A relativistic kinetic energy with a quadratic-plus-quartic potential in two dimensions

(a) A particle in two dimensions has H = √(p² + M²) + V with M = 0 and V = r⁴/2 + r² (ħ = c = 1). Enclose its lowest energy E₀ with angular momentum ℓ = 2.
(b) As in (a), with V = r⁴ + r².
(c) As in (a), with V = 4r⁴ + r².

Bounds are rounded outwards (lower ones down, upper ones up). Gaps and percentages come from the rounded numbers as printed.

(a) Writing ψ = r²e^(2iθ)f(r) makes f a radial function in 6 dimensions, on which |p| acts as it does there. As e^(−t|p|) preserves positivity, Barta's |p| ≥ (|p|φ)/φ holds for φ > 0. On the Poisson kernel b(b² + r²)^(−7/2), and on its integral over b, |p| acts as −∂/∂b.

φ = (1 + r²)^(−5/2) gives |p| ≥ 5/(1 + r²). With U = V + 5/(1 + r²),
  (r² + 1)(U − 31/8) = r⁶/2 + 3r⁴/2 − 23r²/8 + 9/8 = (r² − 2/3)²(r²/2 + 163/96) + (15/32)(r² − 8/9)² ≥ 0
so E₀ ≥ 31/8 > 3.87.

φ = (25/16 + r²)^(−7/2) gives |p| ≥ (15/2 − 4r²/5)/(25/16 + r²). With U = V + (15/2 − 4r²/5)/(25/16 + r²),
  (16r² + 25)(U − 4) = 8r⁶ + 57r⁴/2 − 259r²/5 + 20 = (r² − 3/4)²(8r² + 158/5) + (89/10)(r² − 1/2)² ≥ 0
so E₀ ≥ 4.

Upper bound. The state f = e^(−a²r²/2) has ⟨H⟩ = 15√π·a/16 + 6/a⁴ + 3/a². That is least near a = 1.95, and a = 2 gives E₀ ≤ 15√π/8 + 3/8 + 3/4 = 9/8 + 15√π/8 < 4.45.

So 4.00 ≤ E₀ ≤ 4.45, a gap of 10% of the height above M + min V (4.44). Numerically (uncertified) E₀ ≈ 4.444. On the same scale the lower bounds 3.87 and 4.00 miss it by 13% and 10%, and the upper by 0.14%.

(b) φ = (4/9 + r²)^(−5/2) gives |p| ≥ (10/3)/(4/9 + r²). With U = V + (10/3)/(4/9 + r²),
  (9r² + 4)(U − 41/10) = 9r⁶ + 13r⁴ − 329r²/10 + 68/5 = (r² − 3/4)²(9r² + 261/80) + (1859/80)(r² − 37/52)² ≥ 0
so E₀ ≥ 41/10 = 4.1.

φ = (1 + r²)^(−7/2) gives |p| ≥ (6 − r²)/(1 + r²). With U = V + (6 − r²)/(1 + r²),
  (r² + 1)(U − 43/10) = r⁶ + 2r⁴ − 43r²/10 + 17/10 = r²(r² − 3/4)² + (7/2)(r² − 389/560)² + 999/89600 ≥ 0
so E₀ ≥ 43/10 = 4.3.

Upper bound. The state f = e^(−a²r²/2) has ⟨H⟩ = 15√π·a/16 + 12/a⁴ + 3/a². That is least near a = 2.15, and a = 2 gives E₀ ≤ 15√π/8 + 3/4 + 3/4 = 3/2 + 15√π/8 < 4.83.

So 4.30 ≤ E₀ ≤ 4.83, a gap of 11% of the height above M + min V (4.78). Numerically (uncertified) E₀ ≈ 4.782. On the same scale the lower bounds 4.10 and 4.30 miss it by 14% and 10%, and the upper by 1.0%.

(c) φ = (4/9 + r²)^(−5/2) gives |p| ≥ (10/3)/(4/9 + r²). With U = V + (10/3)/(4/9 + r²),
  (9r² + 4)(U − 124/25) = 36r⁶ + 25r⁴ − 1016r²/25 + 254/25 = (r² − 2/5)²(36r² + 523/13) + (882/65)(r² − 11/21)² ≥ 0
so E₀ ≥ 124/25 = 4.96.

φ = (9/16 + r²)^(−7/2) gives |p| ≥ (9/2 − 4r²/3)/(9/16 + r²). With U = V + (9/2 − 4r²/3)/(9/16 + r²),
  (16r² + 9)(U − 61/12) = 64r⁶ + 52r⁴ − 281r²/3 + 105/4 = 64r²(r² − 1/2)² + 116(r² − 329/696)² + 1379/4176 ≥ 0
so E₀ ≥ 61/12 > 5.08.

Upper bound. The state f = e^(−a²r²/2) has ⟨H⟩ = 15√π·a/16 + 48/a⁴ + 3/a². That is least near a = 2.69, and a = 8/3 gives E₀ ≤ 5√π/2 + 243/256 + 27/64 = 351/256 + 5√π/2 < 5.81.

So 5.08 ≤ E₀ ≤ 5.81, a gap of 13% of the height above M + min V (5.80). Numerically (uncertified) E₀ ≈ 5.796. On the same scale the lower bounds 4.96 and 5.08 miss it by 14% and 12%, and the upper by 0.24%.